XY square pyramid of five spins with a mode that reaches one spin

With Pauli matrices X, Y, Z, and no cut-off on the quanta, whose energy is the unit,
H = h + a†a + gV(a + a†), g = 1,
h = 0.5(X₁X₂ + Y₁Y₂ + X₁X₃ + Y₁Y₃ + X₁X₄ + Y₁Y₄ + X₁X₅ + Y₁Y₅ + X₂X₃ + Y₂Y₃ + X₂X₅ + Y₂Y₅ + X₃X₄ + Y₃Y₄ + X₄X₅ + Y₄Y₅),
V = Z₃.
Enclose the lowest energy E.

Bounds are rounded outwards (lower ones down, upper ones up). Gaps come from the printed numbers.

h has the lowest level −2.873. With |A|² = A†A, dropping |a + gV|² leaves h − V² ≥ −3.873, where
V² = 1.
The bound ignores the commutators
C = [h, V] = −i(X₁Y₃ − Y₁X₃ + X₂Y₃ − Y₂X₃ − X₃Y₄ + Y₃X₄),
D = [V, C] = −2(X₁X₃ + Y₁Y₃ + X₂X₃ + Y₂Y₃ + X₃X₄ + Y₃Y₄),
C†C = 6 + 2(X₁X₂ + Y₁Y₂ − Z₁Z₃ + X₁X₄ + Y₁Y₄ − Z₂Z₃ + X₂X₄ + Y₂Y₄ − Z₃Z₄).

Eigenstates have ⟨[H, Va]⟩ = ⟨(C − V)a − gV²⟩ = 0. Adding cg times this and its adjoint turns the square into |a + g(1 − c)V − gcC|², and leaves h − g²[(1 + c²)V² − c(1 − c)D + c²C†C]. Its lowest level, a lower bound on E for any c, is at least −3.691 at c = 0.05, −3.608 at 0.1, −3.573 at 0.15, −3.578 at 0.2 and −3.618 at 0.25 (near the best of eleven values tried, 20 ms in all). For c = 0.15 the operator is
h − 1.0225V² + 0.1275D − 0.0225C†C = −1.1575 + 0.455(X₁X₂ + Y₁Y₂ + X₁X₄ + Y₁Y₄) + 0.245(X₁X₃ + Y₁Y₃ + X₂X₃ + Y₂Y₃ + X₃X₄ + Y₃Y₄) + 0.045(Z₁Z₃ + Z₂Z₃ − X₂X₄ − Y₂Y₄ + Z₃Z₄) + 0.5(X₁X₅ + Y₁Y₅ + X₂X₅ + Y₂Y₅ + X₄X₅ + Y₄Y₅).

The adiabatic bound works with the coordinate q = (a + a†)/2 instead. The zero-point energy of an oscillator of frequency κ gives a†a ≥ (1 − κ²)q² − (1 − κ)/2, and what is left can be minimized at each q. The lowest level of h + 2qV is concave in q, so it lies above its chords, and its slope is at most 2 in size. At q = 0, ±0.2, …, ±1.2 it is at least −2.873, −3.045, −3.366, −3.723, −4.095, −4.476, −4.862. With κ = 0.25 the worst piece is −2.546 − 1.93q + 0.9375q² − 0.375, at q ≈ 1.029, so E ≥ −3.915. A finer and wider grid gives −3.914 at κ = 0.25, and a coherent state at q = 0.95 gives E ≤ −3.476.

Ritz gives −3.229 with 1 quantum, −3.399 with 2, −3.4960 with 4 and −3.5041231 with 8. From below, E ≥ x if every 32×32 pivot Fₙ = h + n − x − (n + 1)g²VFₙ₊₁⁻¹V is positive, where a completed square shows Fₙ ≥ n/2 for large n. With that and Ritz at 19 quanta, E is in [−3.5041281, −3.5041280] (70 ms). Relative to the shift from h's level (≈ 0.631) the gaps are 58% (square), 11% (commutator) and 65% (adiabatic).

uncertified means | h | D | C†C
lowest level at c = 0 | −2.87 | 5.63 | 9.77
at c = 0.15 | −2.75 | 2.05 | 2.83
Ritz state, with ⟨a†a⟩ ≈ 0.83 | −2.59 | 1.14 | 2.46

As g varies, with the lower bounds on the left:
g | square | commutator (c) | adiabatic (κ) | E | coherent state
0.25 | −2.936 | −2.907 (0.15) | −2.953 (0.85) | [−2.894, −2.893] | −2.872
0.5 | −3.123 | −3.016 (0.2) | −3.170 (0.6) | [−2.969, −2.968] | −2.887
0.75 | −3.436 | −3.227 (0.2) | −3.485 (0.4) | [−3.154, −3.153] | −3.096
1 | −3.873 | −3.573 (0.15) | −3.914 (0.25) | [−3.505, −3.504] | −3.476
1.5 | −5.123 | −4.714 (0.1) | −5.147 (0.1) | [−4.681, −4.680] | −4.674
2 | −6.873 | −6.434 (0.05) | −6.888 (0.05) | [−6.405, −6.404] | −6.402